Proving the ground-state spin of a seven-site cluster with 13 bonds as a hopping varies

The seven sites have one orbital each, and the 13 bonds are 1–2–…–7, 1–7, 2–6, 2–7, 3–6, 3–7, 4–6 and 4–7. The Hamiltonian is H = −t Σ hᵢⱼ + U Σ nᵢ↑nᵢ↓, where hᵢⱼ = Σσ (c†ᵢσ cⱼσ + h.c.) hops along a bond. Here t = −1 and U = 12, so energies are in units of |t|.

Let H(λ) be this Hamiltonian with the hopping on 1–7 and 5–6 multiplied by λ. E(S) is the finite model's lowest energy with four electrons and total spin S. Which spin is lowest at each point of 0.2 ≤ λ ≤ 2?

Lower bounds are rounded down, intervals where the spin is proved are rounded inwards, and those that contain a crossing outwards. Percentages come from the printed intervals.

Values on a grid prove nothing in between, but each E is a minimum of functions linear in λ, and so is concave. It therefore lies above the chord through any two lower bounds, between their points, and below the straight line ⟨H(λ)⟩ of any one trial state, whose slope is that state's hopping energy on the scaled bonds per unit λ. The lower bounds below come from verified Cholesky factorizations (the numbers of multiplets are 196 for S = 0, 210 for S = 1 and 35 for S = 2; 0.3 s in all), and the lines from the lowest state at each point, rounded upwards.

λ | E(0) ≥ | line above E(0) | E(1) ≥ | line above E(1) | E(2) ≥ | line above E(2)
0.2 | −4.5268 | −4.3954 − 0.6567λ | −4.8942 | −4.8895 − 0.0232λ | −4.9598 | −4.9778 + 0.0903λ
0.5 | −4.7809 | −4.2692 − 1.0232λ | −4.9819 | −4.7102 − 0.5431λ | −4.9868 | −4.8485 − 0.2765λ
0.52 | −4.8016 | −4.2585 − 1.0441λ | −4.9931 | −4.6941 − 0.5748λ | −4.9926 | −4.8355 − 0.302λ
0.6 | −4.8883 | −4.2148 − 1.1223λ | −5.0441 | −4.6247 − 0.6988λ | −5.0209 | −4.7784 − 0.4038λ
1 | −5.3985 | −3.9972 − 1.4012λ | −5.4324 | −4.2287 − 1.2036λ | −5.2800 | −4.4038 − 0.8761λ
1.2 | −5.6882 | −3.8983 − 1.4914λ | −5.6901 | −4.0536 − 1.3636λ | −5.4749 | −4.1938 − 1.0674λ
1.22 | −5.7181 | −3.8889 − 1.4992λ | −5.7175 | −4.0377 − 1.3767λ | −5.4964 | −4.173 − 1.0847λ
1.5 | −6.1515 | −3.7635 − 1.5919λ | −6.1246 | −3.8446 − 1.5199λ | −5.8306 | −3.8924 − 1.292λ
2 | −6.9779 | −3.5667 − 1.7055λ | −6.9254 | −3.5887 − 1.6682λ | −6.5433 | −3.4703 − 1.5364λ

The lines above E(0) from λ = 1.5 and 2 meet at λ ≈ 1.7324, at a height of −6.5213. The nearest rival chord, under E(1), is at −6.4968 there and clears both ends too, so S = 0 on that whole interval. Between λ = 1 and 1.2, the chord under E(0) minus the line −4.2287 − 1.2036λ above E(1) goes from 0.0338 to −0.01518, which gives S = 1 from 1 up to 1.138. Between λ = 1.5 and 1.22, the chord under E(1) minus the line −3.7635 − 1.5919λ above E(0) goes from 0.02675 to −0.011882, which gives S = 0 from 1.5 down to 1.307. The points were chosen one at a time, each near the middle of a long stretch that was still open. Using every interval's chords and the lines from its two ends, they decide this much:

point added | proved | share of the range left open
0.2 and 2 | S = 2 on (0.2, 0.25); S = 0 on (1.91, 2) | 92%
1 | S = 2 on (0.2, 0.28); S = 1 on (0.82, 1.08); S = 0 on (1.76, 2) | 68%
1.5 | S = 2 on (0.2, 0.28); S = 1 on (0.82, 1.11); S = 0 on (1.38, 2) | 45%
0.5 | S = 2 on (0.2, 0.5); S = 1 on (0.76, 1.11); S = 0 on (1.38, 2) | 29%
1.2 | S = 2 on (0.2, 0.5); S = 1 on (0.76, 1.2); S = 0 on (1.25, 2) | 17%
0.6 | S = 2 on (0.2, 0.514); S = 1 on (0.525, 1.209); S = 0 on (1.25, 2) | 2.9%
1.22 | S = 2 on (0.2, 0.514); S = 1 on (0.525, 1.213); S = 0 on (1.217, 2) | 0.83%
0.52 | S = 2 on (0.2, 0.5178); S = 1 on (0.5187, 1.213); S = 0 on (1.2168, 2) | 0.26%

The quintet and the triplet cross somewhere in 0.5178 ≤ λ ≤ 0.5187. At λ = 0.52 their lines' slopes are −0.302 and −0.5748, so raising λ favours the triplet. The triplet and the singlet cross somewhere in 1.2130 ≤ λ ≤ 1.2168. At λ = 1.22 their lines' slopes are −1.3767 and −1.4992, so raising λ favours the singlet.